Certified correlations of the spin-3/2 Heisenberg bond-alternating chain with biquadratic exchange

Each cell n ∈ ℤ has spins aₙ and bₙ of length 3/2 (ħ = 1), and

H = Σₙ [aₙ·bₙ + 0.5 bₙ·aₙ₊₁ − 0.2 (aₙ·bₙ)² − 0.1 (bₙ·aₙ₊₁)²].

Bound the mean of O = (aₙ·bₙ)², averaged over n, in every ground state, and then other correlations.

Bounds are rounded outwards (lower ones down, upper ones up). Widths come from the printed bounds.

The spectrum of O runs from 0.5625 to 14.0625. A matrix-product state of bond dimension χ = 48 has energy at most U = −7.4116 per cell. A ground state of H is a trial state for H + tΣₙO, so if that operator's energy is at least L(t), then t⟨O⟩ ≥ L(t) − U.

For t = 0.25, that operator is the sum of the translates of

K = a₁·b₁ + 0.5 b₁·a₂ + 0.05 (a₁·b₁)² − 0.1 (b₁·a₂)².

The lowest sectors of K begin at −3.666 for total spin ½, −5.000 for 3/2 and −2.901 for 5/2. So ⟨O⟩ ≥ (−5.000 + 7.4116)/0.25 ≥ 9.646.

For t = −1, take

K = a₁·b₁ + 0.5 b₁·a₂ − 1.2 (a₁·b₁)² − 0.1 (b₁·a₂)².

The lowest sectors of K begin at −12.738 for total spin ½, −21.2743 for 3/2 and −11.899 for 5/2. So ⟨O⟩ ≤ (−21.275 + 7.4116)/(−1) ≤ 13.864.

Averaged over translations, any state's density matrix on the consecutive sites a₁, b₁, a₂, b₂, a₃, b₃ (written a₁…b₃) has equal marginals on its first and last four spins. Minimizing the energy over all such matrices, at round values of t picked with hindsight from the optimization below, gives:

t | L(t) | ⟨O⟩
−0.5 | −14.225 | ≤ 13.627
−0.2 | −10.1213 | ≤ 13.549
−0.1 | −8.7958 | ≤ 13.842
0.05 | −6.9149 | ≥ 9.934
0.1 | −6.3370 | ≥ 10.746
0.2 | −5.2874 | ≥ 10.621

With t optimized for each side (in places only coarsely), and shown rounded, the interval closes as follows. Each row rests on separate certificates, which are not printed. Widths are fractions of the operator's spectral range.

best cluster tried of each length, by L(0) | L(0) | best t found (lower, upper) | ⟨O⟩ | width | time
a₁b₁a₂ | −7.748 | 0.2283, −0.744 | 9.662 to 13.855 | 31% | 0.5 s
a₁…b₂ | −7.748 | 0.2283, −0.772 | 9.662 to 13.855 | 31% | 0.2 s
a₁…a₃ | −7.522 | 0.12974, −0.247 | 10.810 to 13.536 | 20% | 0.5 s
a₁…b₃ | −7.522 | 0.12974, −0.247 | 10.810 to 13.536 | 20% | 2 s

Without any U, a₁…b₃ allows 0.5625 to 14.0625; with U = −5.568 (χ = 1), 4.993 to 14.0625; with U = −6.752 (χ = 2), 7.855 to 14.0625; with U = −7.359 (χ = 4), 10.439 to 13.713; with U = −7.395 (χ = 8), 10.686 to 13.599.

The same method bounds other means. The last two columns, from the density matrix that gives L(0) and from the trial state, are uncertified.

operator | spectral range | proved on a₁…b₃ | width | at L(0) | trial state
aₙ·bₙ | 6 | −3.667 to −3.173 | 8.2% | −3.470 | −3.543
bₙ·aₙ₊₁ | 6 | −2.494 to −0.956 | 26% | −1.804 | −1.390
(aₙ·bₙ)² | 13.5 | 10.810 to 13.536 | 20% | 12.371 | 12.799
(bₙ·aₙ₊₁)² | 13.5 | 5.371 to 8.329 | 22% | 6.748 | 6.134
aₙ·aₙ₊₁ | 6 | 0.876 to 2.001 | 19% | 1.549 | 1.233
aₙ·bₙ₊₁ | 6 | −2.149 to −0.871 | 21% | −1.574 | −1.260
bₙ·aₙ₊₂ | 6 | −2.149 to −0.418 | 29% | −1.574 | −0.638
aₙ·aₙ₊₂ | 6 | 0.348 to 2.001 | 28% | 1.549 | 0.643

These averages over n have consequences. The spins aₙ and bₙ are entangled for at least some n, as −3.173 < −2.25, the limit for separable states.